Testing a local energy with a kink for a quartic potential on the line

(a) A particle on the line has H = −d²/dx² + V with V = x⁴ − x²/2 − |x|/2 (ħ²/2m = 1). E₀ is its lowest energy. It is claimed that ξ = exp(3|x|/2 − 61x²/40 + |x|³/4) has Hξ/ξ ≥ C = 4/5 for x ≠ 0, and hence that E₀ ≥ C. Check the argument and its conclusion.
(b) As in (a), with V = x⁴ − x²/2 − 2|x|, ξ = exp(3|x|/2 − 11x²/10 + |x|³/15) and C = −1/15.

Bounds are rounded outwards (lower ones down, upper ones up). Gaps and percentages come from the rounded numbers as printed.

(a) The ground state has no node, so work among even states. By symmetry all formulas are written for x > 0.

With W = −ξ′/ξ = −3x²/4 + 61x/20 − 3/2 and U = V + W′ − W²,
  W′ = 61/20 − 3x/2 and W² = 9x⁴/16 − 183x³/40 + 4621x²/400 − 183x/20 + 9/4
  U = 7x⁴/16 + 183x³/40 − 4821x²/400 + 143x/20 + 4/5
  U − 4/5 = 7x⁴/16 + 183x³/40 − 4821x²/400 + 143x/20 = (7/16)x²(x − 6/5)² + (45/8)x(x − 1691/1500)² + 519x/400000 ≥ 0
so the premise is right. But W jumps from 3/2 to −3/2 at the origin, which adds −3δ(x) to U. The argument proves only H + 3δ(x) ≥ 4/5.

The state ψ = e^(−a²x²/2) has ⟨xⁿ⁺²⟩/⟨xⁿ⟩ = (n + 1)/(2a²) and ⟨x⟩ = 1/(√π·a), and kinetic energy a²/2. So ⟨H⟩ = a²/2 + 3/(4a⁴) − 1/(4a²) − 1/(2√π·a), which has a minimum near a = 1.12, and a = 6/5 gives E₀ ≤ 18/25 + 625/1728 − 25/144 − 5/(12√π) < 0.673. That is less than C, so the conclusion is false.

A valid lower bound. For real W(x), integrating ‖ψ′ + Wψ‖² by parts gives H = A†A + U, with A = d/dx + W and U = V + W′ − W² (W(0) = 0 leaves no boundary term). As A†A ≥ 0, E₀ ≥ inf U, and a number lies under U if the difference can be written with no negative term. With W = bx² + ax, U = (1 − b²)x⁴ − 2abx³ − (a² + 1/2)x² + (2b − 1/2)x + a, and inf U is largest near a = 0.496 and b = 0.582. For W = 7x²/12 + x/2,
  W′ = 7x/6 + 1/2 and W² = 49x⁴/144 + 7x³/12 + x²/4
  U = 95x⁴/144 − 7x³/12 − 3x²/4 + 2x/3 + 1/2
  U − 23/48 = 95x⁴/144 − 7x³/12 − 3x²/4 + 2x/3 + 1/48 = x(x − 1)²(95x/144 + 53/72) + (1/16)(x − 5/9)² + 1/648 ≥ 0
so E₀ ≥ 23/48 > 0.479.

So 0.479 ≤ E₀ ≤ 0.673, a gap of 20% of the zero-point energy (0.965). Numerically (uncertified) E₀ ≈ 0.6068. On the same scale the lower bound misses it by 13%, and the upper by 6.9%. C = 0.8 lies above the numerical E₀ by 20% of that scale.

(b) With W = −ξ′/ξ = −x²/5 + 11x/5 − 3/2 and U = V + W′ − W²,
  W′ = 11/5 − 2x/5 and W² = x⁴/25 − 22x³/25 + 136x²/25 − 33x/5 + 9/4
  U = 24x⁴/25 + 22x³/25 − 297x²/50 + 21x/5 − 1/20
  U + 1/15 = x(x − 7/6)²(24x/25 + 78/25) + (1/30)(x − 7/10)² + 1/3000 ≥ 0
so the premise is right. But W jumps from 3/2 to −3/2 at the origin, which adds −3δ(x) to U. The argument proves only H + 3δ(x) ≥ −1/15.

The state ψ = e^(−a²x²/2) has ⟨xⁿ⁺²⟩/⟨xⁿ⟩ = (n + 1)/(2a²) and ⟨x⟩ = 1/(√π·a), and kinetic energy a²/2. So ⟨H⟩ = a²/2 + 3/(4a⁴) − 1/(4a²) − 2/(√π·a), which has a minimum near a = 1.03, and a = 1 gives E₀ ≤ 1/2 + 3/4 − 1/4 − 2/√π = 1 − 2/√π < −0.128. That is less than C, so the conclusion is false.

A valid lower bound. With W = bx² + ax, U = (1 − b²)x⁴ − 2abx³ − (a² + 1/2)x² + (2b − 2)x + a, and inf U is largest near a = −0.208 and b = 1.00. For W = x² − x/4,
  W′ = 2x − 1/4 and W² = x⁴ − x³/2 + x²/16
  U = x³/2 − 9x²/16 − 1/4
  U + 91/256 = x³/2 − 9x²/16 + 27/256 = (x − 3/4)²(x/2 + 3/16) ≥ 0
so E₀ ≥ −91/256 > −0.356.

So −0.356 ≤ E₀ ≤ −0.128, a gap of 18% of the zero-point energy (1.29). Numerically (uncertified) E₀ ≈ −0.2611. On the same scale the lower bound misses it by 7.4%, and the upper by 10%. C ≈ −0.0667 lies above the numerical E₀ by 15% of that scale.